A trapped electron with 26 nuclei, in a field

An electron spin 1/2 has H = 1000 Sᶻ + Σ A S·I (model values, MHz) with 6 × ³⁵Cl (I = 3/2, A = 30), 8 × ¹⁹F (I = 1/2, A = 12) and 12 × ¹⁹F (I = 1/2, A = 1). Bound the lowest energy E at M = Sᶻ + Σ Iᶻ = −23/2, 1/2 and 27/2.

Bounds are rounded outwards (lower ones down, upper ones up), and the pieces' minima and the coefficients in Hψ/ψ are rounded down. Gains and percentages come from the printed bounds.

A star of bonds has no sign problem, so by Perron–Frobenius each group's total spin K is maximal in the lowest state, K = (9, 4, 6). Give each a piece A S·K + βSᶻ − μm, with m = Sᶻ + Kᶻ. These sum to H − μM if Σβ = 1000 + 2μ, and then E ≥ μM + the sum of their minima. Their lower Breit–Rabi levels are −A/4 − μm − ½√(A²(K+½)² + 2Aβm + β²), or AK/2 ± β/2 − μm in the stretched states m = ±(K+½). With μ = 0, β = (752, 227, 21) gives E ≥ −515.006 − 138.567 − 13.613 = −667.186 at every M.

Barta's bound is E ≥ min Hψ/ψ for any ψ > 0, with the off-diagonal elements made negative. View a group as 2K qubits with n up, and take ψ = Π zⁿ. To the diagonal energy, flip-flops add −Σ|A|z(2K − n)/2 with the electron up, and −Σ|A|n/(2z) with it down.

M = −23/2. The basis state Sᶻ = −1/2, Kᶻ = (−1, −4, −6) gives E ≤ −(1000 − 30×1 − 12×4 − 1×6)/2 = −458. With μ = −15 the minima are:
  A = 30, β = 913.8, at m = −3/2: −7.5 − 22.5 − ½√(285² − 82242 + 913.8²) ≥ −486.622
  A = 12, β = 65, at m = −9/2 (stretched): 24 − 32.5 − 67.5 ≥ −76.000
  A = 1, β = −8.8, at m = −11/2: −0.25 − 82.5 − ½√(6.5² + 96.8 + 8.8²) ≥ −90.107
So E ≥ −486.622 − 76.000 − 90.107 + 172.5 = −480.229. With z = (3, 0.43, 0.026), Hψ/ψ is at least:
  electron up, Σn = 7: −492.796 + 60n₁ + 8.58n₂ + 0.513n₃, least at (0, 0, 7): −489.205
  electron down, Σn = 8: −338 − 20n₁ − 19.954n₂ − 19.731n₃, least at (8, 0, 0): −498
So E ≥ −498 by Barta. Diagonalizing 81 states certifies [−480.1515, −480.1514], with ⟨Kᶻ⟩ ≈ (−1.10, −3.93, −6.00).

M = 1/2. The basis state Sᶻ = −1/2, Kᶻ = (9, −2, −6) gives E ≤ −(1000 + 30×9 − 12×2 − 1×6)/2 = −620. With μ = −6.4 the minima are:
  A = 30, β = 646, at m = 17/2: −7.5 + 54.4 − ½√(285² + 329460 + 646²) ≥ −408.073
  A = 12, β = 341, at m = −5/2: −3 − 16 − ½√(54² − 20460 + 341²) ≥ −176.113
  A = 1, β = 0.2, at m = −13/2 (stretched): 3 − 0.1 − 41.6 ≥ −38.700
So E ≥ −408.073 − 176.113 − 38.700 − 3.2 = −626.086. With z = (3.87, 5.47, 1), Hψ/ψ is at least:
  electron up, Σn = 19: −975.46 + 73.05n₁ + 38.82n₂ + n₃, least at (0, 7, 12): −691.72
  electron down, Σn = 20: −338 − 18.876n₁ − 7.097n₂ − n₃, least at (18, 2, 0): −691.962
So E ≥ −691.962 by Barta. Diagonalizing 229 states certifies [−623.999, −623.998], with ⟨Kᶻ⟩ ≈ (8.95, −1.95, −6.00).

M = 27/2. The basis state Sᶻ = −1/2, Kᶻ = (9, 4, 1) gives E ≤ −(1000 + 30×9 + 12×4 + 1×1)/2 = −659.5. With μ = −0.5 the minima are:
  A = 30, β = 730, at m = 17/2: −7.5 + 4.25 − ½√(285² + 372300 + 730²) ≥ −499.845
  A = 12, β = 220, at m = 7/2: −3 + 1.75 − ½√(54² + 18480 + 220²) ≥ −133.345
  A = 1, β = 49, at m = −1/2: −0.25 − 0.25 − ½√(6.5² − 49 + 49²) ≥ −24.966
So E ≥ −499.845 − 133.345 − 24.966 − 6.75 = −664.906. With z = (13.9, 36.3, 446), Hψ/ψ is at least:
  electron up, Σn = 32: −7833.4 + 223.5n₁ + 223.8n₂ + 223.5n₃, least at (18, 2, 12): −680.8
  electron down, Σn = 33: −338 − 16.08n₁ − 6.166n₂ − 0.502n₃, least at (18, 8, 7): −680.282
So E ≥ −680.8 by Barta. Diagonalizing 49 states certifies [−662.8272, −662.8271], with ⟨Kᶻ⟩ ≈ (9.00, 4.00, 1.00).

Each bound's distance from the upper end of E's enclosure, relative to that end's gain below the basis state. The last two bounds optimize a log ψ that is quadratic in the n's:
M | gain | pieces | Barta | quadratic, lower | quadratic, upper
−23/2 | 22.1514 | 0.35% | 81% | −480.1518 (<0.01%) | −480.1514 (<0.01%)
1/2 | 3.998 | 52% | 1700% | −627.47 (87%) | −623.987 (0.28%)
27/2 | 3.3271 | 62% | 540% | −663.19 (11%) | −662.8246 (0.075%)